Handy–Bessis bounds for the potential 1/r + r + r⁴ (two dimensions, ℓ = 1)

A particle in two dimensions has H = p² + V(r), with V = 1/r + r + r⁴ and ħ = 2m = 1. Its angular momentum is ℓ = 1. Bound the lowest level of this sector, E₀.

Bounds, including derived ones, are rounded outwards (lower ones down, upper ones up). Widths come from the printed numbers.

The reduced radial function u obeys −u″ + Uu = Eu, with U = 0.75r⁻² + r⁻¹ + r + r⁴, and vanishes at the origin like r^(3/2). The lowest state has no node, so μₜ = ∫rᵗ Gu dr, with G = r^(3/2), are the moments of a positive measure. For a test function Gh, (H − E)Gh = GR with
  R = −h″ − 3r⁻¹h′ + (r⁴ + r + r⁻¹ − E)h.
At E = E₀, ∫GRu dr = 0. Taking h = rᵗ gives
  μₜ₊₄ + μₜ₊₁ − Eμₜ + μₜ₋₁ − t(t + 2)μₜ₋₂ = 0
With μ₀ = 1, in terms of E, μ₁, μ₋₁, μ₂ and μ₃,
  μ₄ = E − μ₁ − μ₋₁
  μ₅ = −1 + Eμ₁ + 3μ₋₁ − μ₂
  μ₆ = 8 − μ₁ + Eμ₂ − μ₃
  μ₇ = −E + 16μ₁ + μ₋₁ − μ₂ + Eμ₃

Their Hankel matrix must be positive, also when weighted by r⁻¹. For instance,
  μ₂μ₄ − μ₃² = Eμ₂ − μ₁μ₂ − μ₂μ₋₁ − μ₃² ≥ 0
  μ₃μ₅ − μ₄² = −E² + 2Eμ₁ − μ₃ + 2Eμ₋₁ − μ₁² + Eμ₁μ₃ − 2μ₁μ₋₁ − μ₂μ₃ + 3μ₃μ₋₁ − μ₋₁² ≥ 0
Where that fails, some h has R > 0, which the integral above forbids at E₀. At E = 6,
  h = r² − 4r + 4.2
  h′ = 2r − 4
  h″ = 2
  R = r⁶ − 4r⁵ + 4.2r⁴ + r³ − 10r² + 29.2r − 37.2 + 16.2r⁻¹
R is positive for r > 0, with minimum 0.29 at r ≈ 1.86. As h > 0 too, the local energy E + R/h exceeds E, and E₀ > 6 (Barta).
At E = 8.1,
  h = r⁴ − 6r³ + 11.7r² − 6.1r − 2.52
  h′ = 4r³ − 18r² + 23.4r − 6.1
  h″ = 12r² − 36r + 23.4
  R = r⁸ − 6r⁷ + 11.7r⁶ − 5.1r⁵ − 16.62r⁴ + 61.3r³ − 130.87r² + 148.59r − 79.288 + 15.78r⁻¹
R is positive for r > 0, with minimum 0.038 at r ≈ 1.42. Here h changes sign at r ≈ 1.89. Kept only where h < 0, so that hR < 0, the test function is a trial state of energy below E, so E₀ < 8.1.
The table has the best bounds found as more moments are used, each with an exactly checked h. Diagonalization guides the search for E. The interval's width is relative to the first excitation energy in this sector, E₁ − E₀ ≈ 8.63.

moments up to | matrix size | E₀ | width | seconds
r⁴ | 3 | ≥ 2.3 | — | 0.02
r⁶ | 4 | ≥ 6.4 | — | 0.02
r⁸ | 5 | [6.4, 7.95] | 0.18 | 0.02
r¹⁰ | 6 | [7.47, 7.91] | 0.051 | 0.03
r¹² | 7 | [7.48, 7.565] | 0.0098 | 0.03
r¹⁴ | 8 | [7.5430, 7.559] | 0.0019 | 0.04
r¹⁶ | 9 | [7.5448, 7.5480] | 3.7×10⁻⁴ | 0.05
r²⁰ | 11 | [7.54696, 7.547067] | 1.2×10⁻⁵ | 0.09
r²⁴ | 13 | [7.5470268, 7.5470300] | 3.7×10⁻⁷ | 0.1
r²⁸ | 15 | [7.54702859, 7.54702869] | 1.2×10⁻⁸ | 0.2

With moments up to r¹⁰: without the matrix weighted by r⁻¹, only E₀ ≥ 2.7 is found. Any positive factor may multiply both the measure and the test function, which changes the recursion. With moments up to r¹⁰, and factors scaled to the diagonalized state's size:

factor | E₀ | width
exp(−0.8r) | [7.39, 7.73] | 0.039
exp(−2r) | [7.37, 7.66] | 0.034
exp(−5r) | [7.10, 7.68] | 0.067
exp(−0.4r²) | [7.48, 7.572] | 0.011
exp(−r²) | [7.5421, 7.570] | 0.0032
exp(−2r²) | [6.8, 7.85] | 0.12

With the factor exp(−r²),
  R = −h″ + (4r − 3r⁻¹)h′ + (r⁴ − 4r² + r + 8 + r⁻¹ − E)h
  μₜ₊₄ − 4μₜ₊₂ + μₜ₊₁ + [4(t + 2) − E]μₜ + μₜ₋₁ − t(t + 2)μₜ₋₂ = 0
At E = 7.3,
  h = r⁴ − 10r³ + 30r² + 10r + 63
  h′ = 4r³ − 30r² + 60r + 10
  h″ = 12r² − 60r + 60
  R = r⁸ − 10r⁷ + 26r⁶ + 51r⁵ − 50.3r⁴ − 136r³ − 15r² + 290r − 185.9 + 33r⁻¹
R is positive for r > 0, with minimum 0.80 at r ≈ 1.14. Also h > 0, so E₀ > 7.3.
At E = 7.58,
  h = r⁴ − 2r³ + 0.66r² − 2.1r − 4.67
  h′ = 4r³ − 6r² + 1.32r − 2.1
  h″ = 12r² − 12r + 1.32
  R = r⁸ − 2r⁷ − 3.34r⁶ + 6.9r⁵ + 7.11r⁴ − 14.78r³ − 3.8628r² + 16.708r − 9.3414 + 1.63r⁻¹
R is positive for r > 0, with minimum 0.022 at r ≈ 1.04. Here h changes sign at r ≈ 2.42, so E₀ < 7.58.

moments up to | E₀ with this factor | width | seconds
r⁴ | ≥ 6.1 | — | 0.01
r⁶ | [7.19, 8.6] | 0.16 | 0.02
r⁸ | [7.37, 7.572] | 0.023 | 0.03
r¹⁰ | [7.5421, 7.570] | 0.0032 | 0.03
r¹² | [7.5452, 7.5486] | 3.9×10⁻⁴ | 0.03
r¹⁴ | [7.54671, 7.54717] | 5.3×10⁻⁵ | 0.04
r¹⁶ | [7.547021, 7.547078] | 6.6×10⁻⁶ | 0.06
r²⁰ | [7.54702842, 7.5470293] | 1.0×10⁻⁷ | 0.09

Together, these bounds put E₀ in [7.54702859, 7.54702869].

Let E* be the lowest level for ℓ = 2. With test functions r^(5/2) exp(−r²) h,
  R = −h″ + (4r − 5r⁻¹)h′ + (r⁴ − 4r² + r + 12 + r⁻¹ − E)h
  μₜ₊₄ − 4μₜ₊₂ + μₜ₊₁ + [4(t + 3) − E]μₜ + μₜ₋₁ − t(t + 4)μₜ₋₂ = 0
  μ₄ = −12 + E − μ₁ − μ₋₁ + 4μ₂
  μ₅ = −1 − 16μ₁ + Eμ₁ + 5μ₋₁ − μ₂ + 4μ₃
  μ₆ = −36 + 4E − 5μ₁ − 4μ₋₁ − 4μ₂ + Eμ₂ − μ₃
At E = 10.8,
  h = r⁴ − 7r³ + 14r² − 8r + 12
  h′ = 4r³ − 21r² + 28r − 8
  h″ = 12r² − 42r + 28
  R = r⁸ − 7r⁷ + 10r⁶ + 21r⁵ − 33.8r⁴ − 45.4r³ + 33.8r² + 131.4r − 161.6 + 52r⁻¹
R is positive for r > 0, with minimum 0.47 at r ≈ 1.35. Also h > 0, so E* > 10.8.
At E = 11.14,
  h = r⁴ − 2.6r² − 3.3r − 13
  h′ = 4r³ − 5.2r − 3.3
  h″ = 12r² − 5.2
  R = r⁸ − 6.6r⁶ − 2.3r⁵ + 14.26r⁴ + 11.6r³ − 6.336r² − 31.638r + 16.72 + 3.5r⁻¹
R is positive for r > 0, with minimum 0.20 at r ≈ 0.981. Here h changes sign at r ≈ 2.47, so E* < 11.14.
Moments up to r²⁰ put E* in [11.03420671, 11.0342077], and E* − E₀ in [3.48717802, 3.48717911].